A moment bootstrap for the symmetric periodic Anderson model on the honeycomb lattice at n = 2

Spin-½ electrons move on an infinite two-dimensional lattice with sites A and B in each cell. Each site i also has a second orbital, labelled i′. Each cell's bonds, with the far end's cell offset in brackets, are A–B, B–A(1,0), B–A(0,1). Each site has three bonds.

  H = −Σ_bonds t T_ij + Σ_sites [(U₂/2) q_i′² − v T_ii′],

with T_ij = Σ_σ (c†_iσ c_jσ + h.c.) and q_i = n_i − 1. Here t = 1, U₂ = 6 and v = 0.75. There are n = 2 electrons per site, or 4 per cell, and e is the ground-state energy per site. Which families of operators raise the lower bound on e most?

Bounds on e are rounded outwards (lower ones down, upper ones up). Gaps and percentages come from the rounded bounds.

For any operators O_a, the matrix ⟨O_a† O_b⟩ is positive semidefinite. The expectation values (moments) of a ground state averaged over the symmetries of H, particle–hole included, obey this. So the least energy of all symmetric moments that do, and that have the given density, is a lower bound, which a sum of squares certifies. Sites are named by position, so B10 is site B of cell (1,0). The equations of motion
  [c↑(A11), H] = −[c↑(B01) + c↑(B10) + c↑(B11)] − 0.75 c↑(A11′),
  [c↑(A00′), H] = −0.75 c↑(A00) + 6(n↓(A00′) − ½) c↑(A00′)
suggest which O to try.

Positive density matrices on single bonds, kept throughout, give e ≥ −3.10055. At that optimum the amplitudes g = ⟨c†_i↑ c_j↑⟩ around the unprimed orbital of a site, with j = i′ included, have Σg² = 3 × 0.4903² + 0.0717² ≈ 0.726, above Pauli's limit ⟨n↑⟩(1 − ⟨n↑⟩) = 0.500 × 0.500 ≈ 0.250. Operators are taken from windows: those of radius 0 and 1, counted in bonds, around the sites A00 B00 A01 hold 3 and 8 sites. Taking as O every c_i and c†_i in the largest window gives −1.94427. That optimum has Σg² = 3 × 0.251² + 0.195² ≈ 0.227. The orbital is empty, spin up, spin down or doubly occupied with probabilities 0.1083, 0.3917, 0.3917 and 0.1083, for which Cauchy–Schwarz allows 0.3917(√0.1083 + √0.1083)² ≈ 0.170, so no state has these moments. Adding all on-site c†cc gives −1.78582.

Upper bounds come from trial states. Uncorrelated sites, filled at random so as to minimize just the on-site terms, have energy about −0.62132. A Hartree–Fock state (local spins up to 0.48 per orbital, hardly any net spin) gives e ≤ −1.71109. Separate strips holding 13/15 of the bonds, in matrix-product states of bond dimension 50, give e ≤ −1.55598. A gap is the distance from a lower bound to −1.71109, relative to the energy −0.62132 + 1.71109 = 1.08977 gained over the uncorrelated sites.

Each round now tries every remaining family and keeps the best. One-site operators fill the window of radius 1, and the others that of radius 0, which has 2 bonds. Here a pair i, j is a bond; a triple i, j, k is any three connected sites; b_iσ = (2n_i,−σ − 1)c_iσ; S is the spin. Adjoints and all spin components are included, and an index may be primed. A ground state also has ⟨[H, O]⟩ = 0, which is tried for number-conserving O of low degree whose equation needs no new moments. Each entry is the rise of the rounded lower bound, in percent of the distance 0.07473 from −1.78582 to the upper bound, and 0 stands for anything under 0.05.
family | new moments at first | round 1 | round 2 | round 3
{n_i, n_i², S_i S_i′, c†_i c_i′, S_i, c†_i c_j} | 209 | 0 | 0 | 0
{c_i c_i, c_i c_j} | 62 | 0 | 0 | 0
q_i c_j | 137 | 0 | 0 | 0
S_i c_j | 167 | 1.0 | 0.5 | kept
c†_i c_j c_j | 139 | 0 | 0 | 0.1
S_i S_j | 16 | 0 | 0 | 0
{c†_i b_j, b†_i b_j} | 100 | 0 | 0 | 0
S_i b_j | 167 | 0 | 0.3 | 0.2
c†_i c_j c_k | 843 | 0 | 0 | 0
⟨[H, O]⟩ = 0 | 0 | 1.5 | kept | kept

In the ladder each row adds to those above it. The last columns are some uncertified means at one optimum. Sums and limits use their unrounded values.
added | moments | largest matrix | seconds for this solve alone | lower bound | gap | q_i′² | T_ii′ | T_ij | Σg² | its Cauchy–Schwarz limit
bonds only | 282 | 36 | 0.2 | −3.10055 | 128% | 0.019 | 0.287 | 1.961 | 0.726 | 0.250
c_i | 290 | 36 | 0.2 | −1.94427 | 21% | 0.049 | 0.781 | 1.003 | 0.227 | 0.170
on-site c†cc | 450 | 80 | 0.3 | −1.78582 | 6.9% | 0.038 | 0.445 | 1.044 | 0.217 | 0.250
⟨[H, O]⟩ = 0 | 450 | 80 | 0.3 | −1.78471 | 6.8% | 0.037 | 0.438 | 1.045 | 0.217 | 0.250
S_i c_j | 617 | 96 | 0.5 | −1.78437 | 6.7% | 0.037 | 0.440 | 1.044 | 0.217 | 0.250
S_i b_j | 799 | 112 | 0.7 | −1.78422 | 6.7% | 0.037 | 0.440 | 1.044 | 0.217 | 0.250
A spin with three neighbours has Σ_j S_i·S_j ≥ −1.25. In the row 'bonds only', the unprimed orbital of a site holds a spin with probability 0.502, which allows −0.628, yet the sum is −1.084. The later rows respect this to 0.01 on that orbital.

From the bound −1.78422 after round 3, leaving out c_i costs 0.47863; on-site c†cc costs 0.09032; ⟨[H, O]⟩ = 0 costs 0.00059; S_i c_j costs 0.00024; S_i b_j costs 0.00015.

The gap 0.07313 of the best bound splits among the terms of H by the difference of their uncertified means:
term | coefficient per site | mean in the bound | in the best trial state | part of the gap
q_i′² | 3 | 0.0373 | 0.0347 | −0.008
T_ii′ | −0.75 | 0.4398 | 0.3910 | 0.037
T_ij | −1.5 | 1.0442 | 1.0146 | 0.044

Result: −1.78422 ≤ e ≤ −1.71109, a gap of 6.7%.